One electron on the bare nuclei of C₅H₈O (SMILES C=CCCC=O)

The 14 nuclei of C₅H₈O are fixed by this idealized Z-matrix, in bohr and degrees:
C1
C2 C1 2.55
C3 C2 2.85 C1 128
C4 C3 2.9 C2 116 C1 0
C5 C4 2.85 C3 112 C2 180
O6 C5 2.3 C4 125 C3 0
H7 C1 2.05 C2 120 C3 180
H8 C1 2.05 C2 123 C3 0
H9 C2 2.05 C1 118 H7 0
H10 C3 2.05 C2 108 C1 −125
H11 C3 2.05 C2 108 C1 125
H12 C4 2.05 C3 111 C2 −60
H13 C4 2.05 C3 111 C2 60
H14 C5 2.1 C4 115 C3 180
One nonrelativistic electron in ℝ³ has H = −½Δ − Σ Zᵢ/rᵢ in atomic units. We enclose the deepest levels of this ion, C₅H₈O⁴⁵⁺.

Bounds are rounded outwards (lower ones down, upper ones up). Percentages come from the printed numbers.

Near a nucleus Z, the other 13 attract by Φ + U₁ + U₂ + …, where the multipole Uₗ has the angular mean square (Mₗrˡ)²/(2l+1), so M₁ is the field. Its 1s level should be near e = −Z²/2 − Φ. Distances are shown rounded, but all sums use them unrounded.
C1: Φ = 6/2.55 + 6/4.86 + 6/5.72 + 6/8.54 + 8/9.85 + 2×1/2.05 + 1/3.95 + 2×1/6.15 + 2×1/5.67 + 1/9.81 ≈ 8.161, so e ≈ −26.161. The fields, 0.92 from C2, 0.25 from C3, 0.24 from H7, 0.24 from H8 and 9 more, combine to M₁ = 1.31; M₂ = 0.442 and M₃ = 0.206.
C2: Φ = 6/2.55 + 6/2.85 + 6/4.88 + 6/7.37 + 8/8.16 + 3×1/3.99 + 1/4.05 + 1/2.05 + 2×1/5.40 + 1/9.04 ≈ 9.450, so e ≈ −27.450. The fields, 0.92 from C1, 0.74 from C3, 0.25 from C4, 0.24 from H9 and 9 more, combine to M₁ = 0.997; M₂ = 0.501 and M₃ = 0.235.
C3: Φ = 6/4.86 + 6/2.85 + 6/2.9 + 6/4.77 + 8/5.32 + 1/6.68 + 1/5.45 + 1/4.13 + 2×1/2.05 + 2×1/4.11 + 1/6.66 ≈ 10.361, so e ≈ −28.361. The fields, 0.74 from C2, 0.71 from C4, 0.28 from O6, 0.26 from C5 and 9 more, combine to M₁ = 0.770; M₂ = 0.322 and M₃ = 0.217.
C4: Φ = 6/5.72 + 6/4.88 + 6/2.9 + 6/2.85 + 8/4.58 + 1/7.77 + 1/5.20 + 1/6.68 + 2×1/4.10 + 2×1/2.05 + 1/4.19 ≈ 10.374, so e ≈ −28.374. The fields, 0.74 from C5, 0.71 from C3, 0.38 from O6, 0.25 from C2 and 9 more, combine to M₁ = 0.894; M₂ = 0.290 and M₃ = 0.224.
C5: Φ = 6/8.54 + 6/7.37 + 6/4.77 + 6/2.85 + 8/2.3 + 1/10.6 + 1/8.02 + 1/8.90 + 2×1/5.21 + 2×1/3.98 + 1/2.1 ≈ 10.054, so e ≈ −28.054. The fields, 1.5 from O6, 0.74 from C4, 0.26 from C3, 0.23 from H14 and 9 more, combine to M₁ = 1.31; M₂ = 0.699 and M₃ = 0.363.
O6: Φ = 6/9.85 + 6/8.16 + 6/5.32 + 6/4.58 + 6/2.3 + 1/11.8 + 1/9.71 + 1/9.27 + 2×1/5.17 + 2×1/5.84 + 1/3.81 ≈ 7.680, so e ≈ −39.680. The fields, 1.1 from C5, 0.29 from C4, 0.21 from C3, 0.090 from C2 and 9 more, combine to M₁ = 1.79; M₂ = 0.546 and M₃ = 0.217.

Cutting space into disjoint balls and their exterior, with Neumann conditions, lowers every level. For a nucleus alone in a ball of radius d, the slopes of hydrogen's regular s and p solutions at Zd give floors, in units of Z²: O (d = 1) has its first two levels above −0.501×64 and −0.159×64; C (d = 0.9) has its first two levels above −0.504×36 and −0.183×36; H (d = 0.6) has no level under −2.557. In C5's ball the others attract by at most Σ Z/(distance − 0.9) ≈ 6/7.64 + 6/6.47 + 6/3.87 + 6/1.95 + 8/1.4 + 1/9.69 + 1/7.12 + 1/7.996 + 2×1/4.31 + 2×1/3.08 + 1/1.2, which rounds up to 14.4. The exterior's potential is harmonic, so it is lowest on some ball's surface. For each ball, here are that attraction, the floors under its first two levels, and the floor under the potential on its surface.
ball | others | first | second | surface
C1 | 11.1 | −29.3 | −17.7 | −17.8
C2 | 13.0 | −31.2 | −19.6 | −19.7
C3 | 14.2 | −32.4 | −20.8 | −20.9
C4 | 14.3 | −32.5 | −20.9 | −21.0
C5 | 14.4 | −32.6 | −21.0 | −21.1
O6 | 10.8 | −42.9 | −21.0 | −18.8
H10 (the worst H) | 13.3 | −15.9 | – | −15.0
So at most 6 levels lie under ρ = −21.1, set by C5's surface, and the ground energy is at least −42.9, against −1058 for the united atom.

With that count, Temple's lower bound lies about σ²/(−21.1 − e) under the energy of a trial function with variance σ². A plain 1s has σ² ≈ M₁²/Z² + 9M₂²/2Z⁴ + 45M₃²/Z⁶. The factor 1 + Σ Uₗ(1/(lZ²) + r/((l+1)Z)), over l ≤ L, cancels those multipoles and gains about 9M₁²/4Z⁴ + 15M₂²/2Z⁶ + 525M₃²/8Z⁸.
C1: σ² ≈ 1.31²/36 + 0.442²/288 + 0.206²/1037 ≈ 0.048, and with every remainder bounded it is at most 0.049, costing 0.049/5.06 = 0.0097. Polarizing gains 0.0030 + 3.1×10⁻⁵ + 1.7×10⁻⁶, and leaves σ² ≤ 0.0012, 0.00016, 0.00010 for L = 1, 2, 3.
C2: σ² ≈ 0.997²/36 + 0.501²/288 + 0.235²/1037 ≈ 0.029, and with every remainder bounded it is at most 0.029, costing 0.029/6.35 = 0.0046. Polarizing gains 0.0017 + 4.0×10⁻⁵ + 2.2×10⁻⁶, and leaves σ² ≤ 0.0011, 0.00011, 3.5×10⁻⁵ for L = 1, 2, 3.
C3: σ² ≈ 0.770²/36 + 0.322²/288 + 0.217²/1037 ≈ 0.017, and with every remainder bounded it is at most 0.018, costing 0.018/7.26 = 0.0025. Polarizing gains 0.0010 + 1.7×10⁻⁵ + 1.8×10⁻⁶, and leaves σ² ≤ 0.00046, 7.7×10⁻⁵, 1.8×10⁻⁵ for L = 1, 2, 3.
C4: σ² ≈ 0.894²/36 + 0.290²/288 + 0.224²/1037 ≈ 0.023, and with every remainder bounded it is at most 0.023, costing 0.023/7.27 = 0.0032. Polarizing gains 0.0014 + 1.4×10⁻⁵ + 2.0×10⁻⁶, and leaves σ² ≤ 0.00040, 8.9×10⁻⁵, 2.6×10⁻⁵ for L = 1, 2, 3.
C5: σ² ≈ 1.31²/36 + 0.699²/288 + 0.363²/1037 ≈ 0.049, and with every remainder bounded it is at most 0.051, costing 0.051/6.95 = 0.0073. Polarizing gains 0.0030 + 7.9×10⁻⁵ + 5.1×10⁻⁶, and leaves σ² ≤ 0.0022, 0.00031, 0.00013 for L = 1, 2, 3.
O6: σ² ≈ 1.79²/64 + 0.546²/910 + 0.217²/5825 ≈ 0.050, and with every remainder bounded it is at most 0.051, costing 0.051/18.6 = 0.0027. Polarizing gains 0.0018 + 8.5×10⁻⁶ + 1.8×10⁻⁷, and leaves σ² ≤ 0.00047, 3.7×10⁻⁵, 2.6×10⁻⁵ for L = 1, 2, 3.

Lehmann's method treats the 6 functions together: if (H−λ)(H−ρ) is negative on the span of m of them, m levels lie between λ and ρ. Terms between sites are bounded by Cauchy–Schwarz. This and Ritz's upper bounds take 0.9 s of interval arithmetic. The table has each level's enclosure without polarization, its widths before rounding as L grows, and the best enclosure.
level | near | L=0 | widths at L=1, 2, 3 | best | width/Φ
1 | O6 | [−39.6828, −39.6800] | 3×10⁻⁵, 2×10⁻⁶, 1×10⁻⁶ | [−39.681846, −39.681844] | 3×10⁻⁵%
2 | C4 | [−28.3772, −28.3739] | 6×10⁻⁵, 2×10⁻⁵, 1×10⁻⁵ | [−28.37539, −28.37536] | 0.0003%
3 | C3 | [−28.3637, −28.3612] | 7×10⁻⁵, 2×10⁻⁵, 1×10⁻⁵ | [−28.36235, −28.36233] | 0.0002%
4 | C5 | [−28.0609, −28.0536] | 0.0003, 4×10⁻⁵, 2×10⁻⁵ | [−28.05675, −28.05672] | 0.0003%
5 | C2 | [−27.4550, −27.4503] | 0.0002, 2×10⁻⁵, 6×10⁻⁶ | [−27.452137, −27.452130] | 7×10⁻⁵%
6 | C1 | [−26.1704, −26.1606] | 0.0002, 3×10⁻⁵, 2×10⁻⁵ | [−26.16367, −26.16364] | 0.0004%

The C levels spread over at least 2.21, from C4 up to C1. To more digits C5's e is in [−28.0536380, −28.0536379], so level 4 lies between 0.00308 and 0.00312 below it. The balls' −42.9 was 8.1% too low.